Quantum Max Cut on a 4-regular graph with 10 vertices and 20 edges, with weights

On 10 qubits, hᵢⱼ = (1 − SWAPᵢⱼ)/2 projects on a singlet. Bound the top eigenvalue λ of Σ w hᵢⱼ over the 20 edges:
w = 2 on 1–3, 1–6, 2–5, 3–9, 4–5, 4–7, 4–10, 5–8, 6–9
w = 1 on 1–2, 1–7, 2–3, 2–10, 3–4, 5–6, 6–7, 7–8, 8–9, 8–10, 9–10

Bounds are rounded outwards (lower ones down, upper ones up). Percentages come from the printed bounds, and the share of λ that the matching achieves is rounded down.

Any state's score bounds λ from below. A maximum cut, {1,5,7,9,10} | {2,3,4,6,8}, misses 1–7, 2–3, 3–4, 9–10, and scores 25/2 as a product state. Singlets on the matching 1–6, 2–10, 3–9, 4–7, 5–8 leave 1/4 on the other edges, and score 9 + 20/4 = 14.

From above, a star of d edges has Σh ≤ (d+1)/2, so the positive parts of 2⟨h⟩ − 1 form a fractional matching. Its dual, yᵢ + yⱼ ≥ w with y = 2 on {4} and 1 on {1,2,3,5,6,8,9} (0 elsewhere), gives λ ≤ (29 + 9)/2 = 19.

Squares of Hermitian operators are nonnegative, and expand by h² = h and {hᵢⱼ, hᵢₖ} = (hᵢⱼ + hᵢₖ − hⱼₖ)/2. Images are under (2 7)(3 6)(4 5)(8 10).
  (5 − (h₁,₂ + h₁,₇) − 3(h₁,₃ + h₁,₆))² = 25 − 5.5(h₁,₂ + h₁,₇) − 13.5(h₁,₃ + h₁,₆) − 1.5(h₂,₃ + h₂,₆ + h₃,₇ + h₆,₇) − 0.5h₂,₇ − 4.5h₃,₆, weight 16
  (3 − 2(h₂,₅ + h₂,₁₀))² = 9 − 6(h₂,₅ + h₂,₁₀) − 2h₅,₁₀, weight 21, 2 images
  (5 − 3(h₁,₃ + h₃,₉) − (h₂,₃ + h₃,₄))² = 25 − 13.5(h₁,₃ + h₃,₉) − 5.5(h₂,₃ + h₃,₄) − 1.5(h₁,₂ + h₁,₄ + h₂,₉ + h₄,₉) − 4.5h₁,₉ − 0.5h₂,₄, weight 16, 2 images
  (5 − 3h₂,₅ − (h₄,₅ + h₅,₆) − 2h₅,₈)² = 25 − 15h₂,₅ − 6(h₄,₅ + h₅,₆) − 11h₅,₈ − 1.5(h₂,₄ + h₂,₆) − 3h₂,₈ − 0.5h₄,₆ − (h₄,₈ + h₆,₈), weight 4, 2 images
  (10 − 5(h₂,₅ + h₅,₈) − 3h₄,₅ − 2h₅,₆)² = 100 − 50(h₂,₅ + h₅,₈) − 33h₄,₅ − 23h₅,₆ − 7.5(h₂,₄ + h₄,₈) − 5(h₂,₆ + h₆,₈) − 12.5h₂,₈ − 3h₄,₆, weight 9, 2 images
  (4 − 2(h₃,₉ + h₆,₉) − (h₈,₉ + h₉,₁₀))² = 16 − 8(h₃,₉ + h₆,₉) − 4.5(h₈,₉ + h₉,₁₀) − 2h₃,₆ − (h₃,₈ + h₃,₁₀ + h₆,₈ + h₆,₁₀) − 0.5h₈,₁₀, weight 53
  (2 − (h₂,₁₀ + h₄,₁₀ + h₈,₁₀))² = 4 − 2(h₂,₁₀ + h₄,₁₀ + h₈,₁₀) − 0.5(h₂,₄ + h₂,₈ + h₄,₈), weight 9, 2 images
  (5 − 3h₂,₁₀ − 2(h₄,₁₀ + h₈,₁₀) − h₉,₁₀)² = 25 − 13.5h₂,₁₀ − 10(h₄,₁₀ + h₈,₁₀) − 5.5h₉,₁₀ − 3(h₂,₄ + h₂,₈) − 1.5h₂,₉ − 2h₄,₈ − (h₄,₉ + h₈,₉), weight 13, 2 images
  (3 − 2(h₁,₂ + h₁,₃ + h₂,₃))² = 9 − 6(h₁,₂ + h₁,₃ + h₂,₃), weight 35, 2 images
The weighted sum is ≥ 0, with constant 16×25 + 2×21×9 + 2×16×25 + 2×4×25 + 2×9×100 + 53×16 + 2×9×4 + 2×13×25 + 2×35×9 = 5778. Dropping non-edges, each coefficient of −h should reach 321w:
  1–2, 1–7: 16×5.5 + 16×1.5 + 35×6 = 322
  1–3, 1–6: 2×16×13.5 + 35×6 = 642
  2–3, 6–7: 16×1.5 + 16×5.5 + 35×6 = 322
  2–5, 4–7: 21×6 + 4×15 + 9×50 = 636, short by 6 each
  2–10, 7–8: 21×6 + 9×2 + 13×13.5 = 319.5, short by 1.5 each
  3–4, 5–6: 16×5.5 + 4×6 + 9×23 = 319, short by 2 each
  3–9, 6–9: 16×13.5 + 53×8 = 640, short by 2 each
  4–5: 2×4×6 + 2×9×33 = 642
  4–10, 5–8: 4×11 + 9×50 + 9×2 + 13×10 = 642
  8–9, 9–10: 53×4.5 + 13×1 + 13×5.5 = 323
  8–10: 53×0.5 + 2×9×2 + 2×13×10 = 322.5
Since h ≤ 1, λ ≤ (5778 + 23)/321 < 18.0717.

Diagonalization certifies 17.01143 ≤ λ ≤ 17.01144. Measured from the lower end, the stars are 12% off and these squares 6.2%. At level k of a hierarchy, a semidefinite program finds the best sum of squares of degree-k polynomials in Paulis or swaps:
  Pauli level 1 (25 moments): λ ≤ 24.0298, 41% off
  swap level 1 (351 moments, 0.1 s): λ ≤ 17.0956, 0.49% off
  Pauli level 2 (351 moments, 0.3 s): λ ≤ 17.0343, 0.13% off
  swap level 1 plus products of two edges (1885 moments, 5 s): λ ≤ 17.01144, <0.001% off

Uncertified ⟨h⟩ at swap level 1 (in brackets, the top eigenstate), for one edge of each symmetry class: 0.30 (0.27) on 1–2, 0.73 (0.73) on 1–3, 0.33 (0.32) on 2–3, 0.73 (0.73) on 2–5, 0.68 (0.68) on 2–10, 0.37 (0.35) on 3–4, 0.72 (0.73) on 3–9, 0.55 (0.56) on 4–5, 0.67 (0.67) on 4–10, 0.34 (0.31) on 8–9, 0.59 (0.61) on 8–10.

Total spin 5 scores 0. For each lower total spin S, the top eigenvalue, and its bound from swap level 1 with ⟨hS²⟩ = S(S+1)⟨h⟩ imposed:
  S = 4, irrep [9,1], dimension 10 − 1 = 9: x/2 ≈ 5.568, where x⁴ − 26x³ + 238x² − 923x + 1291 = 0; bound 5.600
  S = 3, irrep [8,2], dimension 45 − 10 = 35: 10.244; bound 10.527
  S = 2, irrep [7,3], dimension 120 − 45 = 75: 13.479; bound 14.032
  S = 1, irrep [6,4], dimension 210 − 120 = 90: 15.903; bound 16.169
  S = 0, irrep [5,5], dimension 252 − 210 = 42: 17.011; bound 17.082
Only S = 0 has a bound reaching λ.

By the printed squares alone, the matching achieves 14/18.0717 ≥ 77.4% of λ.